Closed walks for free fermions on two squares that share a corner

Each site has one fermion mode, and the number of particles is free. Enclose the lowest eigenvalue E₀ of
  (a) H = (−2c₁†c₂ − 2c₁†c₃ − c₂†c₄ − c₃†c₄ − c₄†c₅ − c₄†c₆ − 2c₅†c₇ − 2c₆†c₇ + h.c.)
  (b) H = (−c₁†c₂ − c₁†c₃ − c₂†c₄ − c₃†c₄ − c₄†c₅ − c₄†c₆ − c₅†c₇ − c₆†c₇ + h.c.)
  (c) H = (−c₁†c₂ − c₁†c₃ − c₂†c₄ − c₃†c₄ − c₄†c₅ − c₄†c₆ − c₅†c₇ − c₆†c₇ + h.c.) + c₁†c₁ − c₂†c₂ − c₃†c₃ + c₄†c₄ − c₅†c₅ − c₆†c₆ + c₇†c₇

Bounds, including intermediate ones, are rounded outwards (lower ones down, upper ones up). Percentages come from the rounded numbers as printed.

(a) Let T be the one-particle matrix. Filling its negative levels gives E₀ = (tr T − S)/2, with S = tr |T|. S is bounded through the traces of powers of T, which are sums over closed walks. Here tr T = 0. Applied to each site's unit vector, T, T² and T³ give
  site 1 (and 7, in another order): (0, −2, −2, 0, 0, 0, 0), (8, 0, 0, 4, 0, 0, 0), (0, −20, −20, 0, −4, −4, 0)
  site 2 (and 3, 5, 6): (−2, 0, 0, −1, 0, 0, 0), (0, 5, 5, 0, 1, 1, 0), (−20, 0, 0, −12, 0, 0, −4)
  site 4: (0, −1, −1, 0, −1, −1, 0), (4, 0, 0, 4, 0, 0, 4), (0, −12, −12, 0, −12, −12, 0)
Their squared norms add up to tr T² = 2·8 + 4·5 + 4 = 40, tr T⁴ = 2·80 + 4·52 + 48 = 416 and tr T⁶ = 2·832 + 4·560 + 576 = 4480. By Hölder's inequality, √((tr T²)³/tr T⁴) ≤ S ≤ √(n tr T²) for n sites. That is √(40³/416) ≤ S ≤ √(7·40), or 12.4034 ≤ S ≤ 16.7333.

By the rows' sums of absolute values, every level has a size x between 0 and 4. Sum over the levels a polynomial that is nonnegative there, and whose only odd power is x:
  (x − 2)²(4 − x)(x + 8) = −x⁴ + 44x² − 144x + 128, so S ≤ (−416 + 44·40 + 128·7)/144 = 140/9 ≤ 15.5556
  (2x² − 8x + 5)²(2x² + 16x + 37) = 8x⁶ − 196x⁴ + 1878x² − 2560x + 925, so S ≤ (8·4480 − 196·416 + 1878·40 + 925·7)/2560 ≤ 14.0231
  x(x − 3)²(4 − x)(5x² + 50x + 147) = −5x⁶ + 188x⁴ − 3051x² + 5292x, so S ≥ (5·4480 − 188·416 + 3051·40)/5292 ≥ 12.5154
Finally, E₀ = −S/2.

Hence −7.0116 ≤ E₀ ≤ −6.2577, a gap of 12% of the upper bound's depth below the spectrum's mean (at 0). Numerically (uncertified) E₀ ≈ −6.2925, so the lower bound has 95% of the slack.

(b) Here tr T = 0. Applied to each site's unit vector, T, T² and T³ give
  site 1 (and 7): (0, −1, −1, 0, 0, 0, 0), (2, 0, 0, 2, 0, 0, 0), (0, −4, −4, 0, −2, −2, 0)
  site 2 (and 3, 5, 6): (−1, 0, 0, −1, 0, 0, 0), (0, 2, 2, 0, 1, 1, 0), (−4, 0, 0, −6, 0, 0, −2)
  site 4: (0, −1, −1, 0, −1, −1, 0), (2, 0, 0, 4, 0, 0, 2), (0, −6, −6, 0, −6, −6, 0)
So tr T² = 2·2 + 4·2 + 4 = 16, tr T⁴ = 2·8 + 4·10 + 24 = 80 and tr T⁶ = 2·40 + 4·56 + 144 = 448. By Hölder's inequality, √(16³/80) ≤ S ≤ √(7·16), or 7.1554 ≤ S ≤ 10.5831.

Now x ≤ 4:
  (2x − 3)²(4 − x)(x + 7) = −4x⁴ + 139x² − 363x + 252, so S ≤ (−4·80 + 139·16 + 252·7)/363 = 3668/363 ≤ 10.1047
  (2x² − 6x + 3)²(2x² + 12x + 21) = 8x⁶ − 108x⁴ + 594x² − 648x + 189, so S ≤ (8·448 − 108·80 + 594·16 + 189·7)/648 = 5771/648 ≤ 8.9059
  x(x − 2)²(4 − x)(x² + 8x + 18) = −x⁶ + 26x⁴ − 232x² + 288x, so S ≥ (448 − 26·80 + 232·16)/288 = 65/9 ≥ 7.2222
Finally, E₀ = −S/2.

Hence −4.4530 ≤ E₀ ≤ −3.6111, a gap of 23% of the upper bound's depth below the spectrum's mean (at 0). Numerically E₀ ≈ −3.8637, so the lower bound has 70% of the slack.

(c) Here tr T = −1. Applied to each site's unit vector, T, T² and T³ give
  site 1 (and 7): (1, −1, −1, 0, 0, 0, 0), (3, 0, 0, 2, 0, 0, 0), (3, −5, −5, 2, −2, −2, 0)
  site 2 (and 3, 5, 6): (−1, −1, 0, −1, 0, 0, 0), (0, 3, 2, 0, 1, 1, 0), (−5, −3, −2, −7, −1, −1, −2)
  site 4: (0, −1, −1, 1, −1, −1, 0), (2, 0, 0, 5, 0, 0, 2), (2, −7, −7, 5, −7, −7, 2)
So tr T² = 2·3 + 4·3 + 5 = 23, tr T⁴ = 2·13 + 4·15 + 33 = 119 and tr T⁶ = 2·71 + 4·93 + 229 = 743. By Hölder's inequality, √(23³/119) ≤ S ≤ √(7·23), or 10.1115 ≤ S ≤ 12.6886.

Now x ≤ 5:
  (x − 2)²(5 − x)(x + 9) = −x⁴ + 57x² − 196x + 180, so S ≤ (−119 + 57·23 + 180·7)/196 = 613/49 ≤ 12.5103
  (x² − 4x + 4)²(x² + 8x + 20) = x⁶ − 20x⁴ + 240x² − 512x + 320, so S ≤ (743 − 20·119 + 240·23 + 320·7)/512 = 6123/512 ≤ 11.9590
  x(x − 2)²(5 − x)(9x² + 81x + 196) = −9x⁶ + 317x⁴ − 3084x² + 3920x, so S ≥ (9·743 − 317·119 + 3084·23)/3920 = 4987/490 ≥ 10.1775
Finally, E₀ = (−1 − S)/2.

Hence −6.4795 ≤ E₀ ≤ −5.5887, a gap of 18% of the upper bound's depth below the spectrum's mean (at −1/2). Numerically E₀ ≈ −6.3778, so the upper bound has 89% of the slack.